Building the Kantorovich potential of three electrons on 9 sites of a triangular lattice

A finite lattice model has three electrons, at most one per site. Along two unit vectors at 60°, the sites are A (3,0), B (0,1), C (4,1), D (0,2), E (2,2), F (3,2), G (4,2), H (4,3), J (4,4):

       A
  B       C
   D   E F G
            H
             J

The gate-screened pair energy 100(1/r − 1/√(r² + 9)) is rounded to w = 68, 29, 22, 13, 10, 7, 6, 5, 4, 2, 2 at squared distances r² = 1, 3, 4, 7, 9, 12, 13, 16, 21, 28, 37. The mean occupations are ρ = A 0.1, B 0.3, C 0.2, D 0.4, E 0.4, F 0.4, G 0.4, H 0.5, J 0.3. A plan is a mixture of configurations (lists of occupied sites) with these means, and V is the least mean repulsion of any plan. No quantum state with these occupations has less.

The pair energies are
   B  C  D  E  F  G  H  J
A 13 29 13 29 22 13  6  4
B     5 68 13  6  4  2  2
C        6 29 68 68 22 10
D          22 10  5  4  2
E             68 22 13  7
F                68 29 13
G                   68 22
H                      68

Given any potential u on the sites, call a configuration's repulsion minus its sum of u its net energy. If c is the lowest of the 84 net energies, averaging gives V ≥ c + Σ u_i ρ_i. Start from the Hartree potential Σ_{j≠i} w_ij ρ_j, rounded: u = A 45, B 40, C 87, D 40, E 66, F 94, G 95, H 72, J 55. The lowest is BCH, with c = 29 − 40 − 87 − 72 = −170, so V ≥ −170 + 204.4 = 34.4.

If every lowest configuration has at most k electrons in a set S, but ρ(S) > k, raising u on S by δ gains δ(ρ(S) − k), until a fuller configuration ties. Each step scans many sets for an S with a large gain. It lists the configurations that are lowest, then one that ties with them soonest and its present net energy.
1. S = ADE has ρ = 0.9 but gets none from BCH. CDH has 1 there, at 32 − 87 − 40 − 72 = −167, so δ = 3. Now u = (48, 40, 87, 43, 69, 94, 95, 72, 55), c = −170, V ≥ 37.1.
2. S = ADEFG has ρ = 1.7 but gets at most 1 from BCH, CDH. EGJ has 2 there, at 51 − 69 − 95 − 55 = −168, so δ = 2. Now u = (50, 40, 87, 45, 71, 96, 97, 72, 55), c = −172, V ≥ 38.5.
3. S = A has ρ = 0.1 but gets none from CDH, EGJ. AGJ has 1 there, at 39 − 50 − 97 − 55 = −163, so δ = 9. Now u = (59, 40, 87, 45, 71, 96, 97, 72, 55), c = −172, V ≥ 39.4.
4. S = ABDEF has ρ = 1.6 but gets 1 from AGJ, CDH, EGJ. AFJ has 2 there, at 39 − 59 − 96 − 55 = −171, so δ = 1. Now u = (60, 41, 87, 46, 72, 97, 97, 72, 55), c = −173, V ≥ 40.
5. S = BDE has ρ = 1.1 but gets at most 1 from AFJ, AGJ, BFH, CDH, DFJ, EGJ. BEG has 2 there, at 39 − 41 − 72 − 97 = −171, so δ = 2. Now u = (60, 43, 87, 48, 74, 97, 97, 72, 55), c = −175, V ≥ 40.2.
6. S = ACEF has ρ = 1.1 but gets 1 from BEG, BFH, CDH, DFJ, EGJ. AFJ has 2 there, at 39 − 60 − 97 − 55 = −173, so δ = 2. Now u = (62, 43, 89, 48, 76, 99, 97, 72, 55), c = −177, V ≥ 40.4.
7. S = ADEFGH has ρ = 2.2 but gets 2 from AFJ, BEG, BFH, CDH, DFJ, EGJ. ADG has 3 there, at 31 − 62 − 48 − 97 = −176, so δ = 1. Now u = (63, 43, 89, 49, 77, 100, 98, 73, 55), c = −179, V ≥ 40.6.

The lowest configurations can now be mixed into ρ, and such a plan attains the bound:
probability | configuration | repulsion | sum of u
0.2 | BEG | 13 + 4 + 22 = 39 | 218
0.2 | CDH | 6 + 22 + 4 = 32 | 211
0.2 | DFH | 10 + 4 + 29 = 43 | 222
0.2 | EGJ | 22 + 7 + 22 = 51 | 230
0.1 | AFJ | 22 + 4 + 13 = 39 | 218
0.1 | BFH | 6 + 2 + 29 = 37 | 216
Hence V = 0.2·39 + 0.2·32 + 0.2·43 + 0.2·51 + 0.1·39 + 0.1·37 = 40.6, which is 61.53 below the mean field, Σ_{i<j} w_ij ρ_i ρ_j = 102.13. Relative to that 61.53, the gap was 10% initially, 3.4% after step 2, 0.98% after step 4 and 0.33% after step 6.

Since c doesn't depend on ρ, the same u is a tangent bound for every other density:
charge moved | tangent bound | exact | an optimal plan
0.1 from D to J | 40.6 + 0.1·6 = 41.2 | 41.2 | 0.3 EGJ + 0.2 BFH + 0.2 CDH + 0.1 AFJ + 0.1 BEG + 0.1 DFH
0.2 from D to C | 40.6 + 0.2·40 = 48.6 | 52.6 | 0.2 BFG + 0.2 CDH + 0.2 EGJ + 0.1 AFH + 0.1 BFH + 0.1 CEH + 0.1 CEJ
0.4 from H to A | 40.6 − 0.4·10 = 36.6 | 39.4 | 0.3 BEG + 0.2 ADF + 0.2 AFJ + 0.1 ADG + 0.1 CDH + 0.1 CEJ
0.5 from H to C | 40.6 + 0.5·16 = 48.6 | 61.2 | 0.3 CEJ + 0.2 CDF + 0.1 ADG + 0.1 BCF + 0.1 BEG + 0.1 BFG + 0.1 CDG